Concavity between exact solutions for a sextic potential in three dimensions

(a) A particle in three dimensions has H = −∇² + V with V = r⁶ + 2r⁴ − 14r² (ħ²/2m = 1). E₀ is its lowest energy with angular momentum ℓ = 2. Enclose E₀ using nearby potentials whose lowest states are known in closed form.
(b) As in (a), with V = 9r⁶/4 + 3r⁴ − 43r²/2.

Bounds, including those on roots, are rounded outwards (lower ones down, upper ones up). Gaps and percentages come from the rounded numbers as printed.

(a) Writing ψ = r²Yf(r), with Y a spherical harmonic, makes f a radial function in 7 dimensions, with ∇²f = f″ + 6f′/r and weight r⁶.

Let λ be the coefficient of r² in V, here −14. The lowest level E(λ) is a minimum of linear functions, so it is concave. With φ = e^(−r⁴/4 − r²/2),
  Hφ = [(λ + 8)r² + 7]φ
  H(r²φ) = [(λ + 12)r⁴ + 11r² − 14]φ
  H(r⁴φ) = [(λ + 16)r⁶ + 15r⁴ − 36r²]φ
  H(r⁶φ) = [(λ + 20)r⁸ + 19r⁶ − 66r⁴]φ
At λ = −4N − 8, H keeps polynomials of degree N in r², times φ. The N + 1 eigenfunctions so found have at most N nodes, so they are the lowest.

N = 0, λ = −8: E = 7.

N = 1, λ = −12: the matrix [[7, −14], [−4, 11]] has the characteristic polynomial E² − 18E + 21, with lowest root 9 − 2√15, between 1.254 and 1.2541.

N = 2, λ = −16: the matrix [[7, −14, 0], [−8, 11, −36], [0, −4, 15]] has the characteristic polynomial E³ − 33E² + 91E + 1533, with lowest root between −5.2519 and −5.2518.

N = 3, λ = −20: the matrix [[7, −14, 0, 0], [−12, 11, −36, 0], [0, −8, 15, −66], [0, 0, −4, 19]] has the characteristic polynomial E⁴ − 52E³ + 254E² + 10204E − 40215, with lowest root between −12.5736 and −12.5735.

The chord from N = 1 to 2 lies under the curve, so E₀ ≥ (1/2)(1.254) + (1/2)(−5.2519) ≥ −1.999. The chord from N = 3 to 2, continued, lies over it: E₀ ≤ (3/2)(−5.2518) − (1/2)(−12.5736) ≤ −1.5909. The chord from N = 0 to 1, continued, lies over it: E₀ ≤ (3/2)(1.2541) − (1/2)(7) ≤ −1.6188.

A trial state does better. Take f = φ = r³ e^(−2r²), so that f′/φ = 3/r − 4r. Averaging over the normalized φ², ⟨rⁿ⁺²⟩/⟨rⁿ⟩ = (n + 13)/8, so ⟨1/r²⟩ = 8/11, ⟨r²⟩ = 13/8, ⟨r⁴⟩ = 195/64 and ⟨r⁶⟩ = 3315/512. Then
  kinetic = ⟨16r² − 24 + 9/r²⟩ = 26 − 24 + 72/11 = 94/11
  potential = ⟨r⁶ + 2r⁴ − 14r²⟩ = 3315/512 + 195/32 − 91/4 = −5213/512
and E₀ ≤ 94/11 − 5213/512 = −9215/5632 < −1.6361.

So −1.9990 ≤ E₀ ≤ −1.6361, a gap of 3.2% of the height above the bottom of the well (11.3). Numerically (uncertified) E₀ ≈ −1.89965. On the same scale the lower bound misses it by 0.88%, and the upper bounds −1.5909, −1.6188 and −1.6361 by 2.7%, 2.5% and 2.3%.

(b) Let λ be the coefficient of r² in V, here −43/2. With φ = e^(−3r⁴/8 − r²/2),
  Hφ = [(λ + 25/2)r² + 7]φ
  H(r²φ) = [(λ + 37/2)r⁴ + 11r² − 14]φ
  H(r⁴φ) = [(λ + 49/2)r⁶ + 15r⁴ − 36r²]φ
  H(r⁶φ) = [(λ + 61/2)r⁸ + 19r⁶ − 66r⁴]φ
At λ = −6N − 25/2, H keeps polynomials of degree N in r², times φ.

N = 0, λ = −25/2: E = 7.

N = 1, λ = −37/2: the matrix [[7, −14], [−6, 11]] has the characteristic polynomial E² − 18E − 7, with lowest root 9 − 2√22, between −0.3809 and −0.3808.

N = 2, λ = −49/2: the matrix [[7, −14, 0], [−12, 11, −36], [0, −6, 15]] has the characteristic polynomial E³ − 33E² − 37E + 2877, with lowest root between −8.7556 and −8.7555.

N = 3, λ = −61/2: the matrix [[7, −14, 0, 0], [−18, 11, −36, 0], [0, −12, 15, −66], [0, 0, −6, 19]] has the characteristic polynomial E⁴ − 52E³ − 106E² + 19180E − 38031, with lowest root between −18.1813 and −18.1812.

The chord from N = 1 to 2 lies under the curve, so E₀ ≥ (1/2)(−0.3809) + (1/2)(−8.7556) ≥ −4.5683. The chord from N = 3 to 2, continued, lies over it: E₀ ≤ (3/2)(−8.7555) − (1/2)(−18.1813) ≤ −4.0426. The chord from N = 0 to 1, continued, lies over it: E₀ ≤ (3/2)(−0.3808) − (1/2)(7) ≤ −4.0712.

A trial state does better. Take f = φ = r^(7/2) e^(−5r²/2), so that f′/φ = 7/(2r) − 5r. Averaging over the normalized φ², ⟨rⁿ⁺²⟩/⟨rⁿ⟩ = (n + 14)/10, so ⟨1/r²⟩ = 5/6, ⟨r²⟩ = 7/5, ⟨r⁴⟩ = 56/25 and ⟨r⁶⟩ = 504/125. Then
  kinetic = ⟨25r² − 35 + 49/(4r²)⟩ = 35 − 35 + 245/24 = 245/24
  potential = ⟨9r⁶/4 + 3r⁴ − 43r²/2⟩ = 1134/125 + 168/25 − 301/10 = −3577/250
and E₀ ≤ 245/24 − 3577/250 = −12299/3000 < −4.0996.

So −4.5683 ≤ E₀ ≤ −4.0996, a gap of 3.4% of the height above the bottom of the well (13.6). Numerically (uncertified) E₀ ≈ −4.43926. On the same scale the lower bound misses it by 0.95%, and the upper bounds −4.0426, −4.0712 and −4.0996 by 2.9%, 2.7% and 2.5%.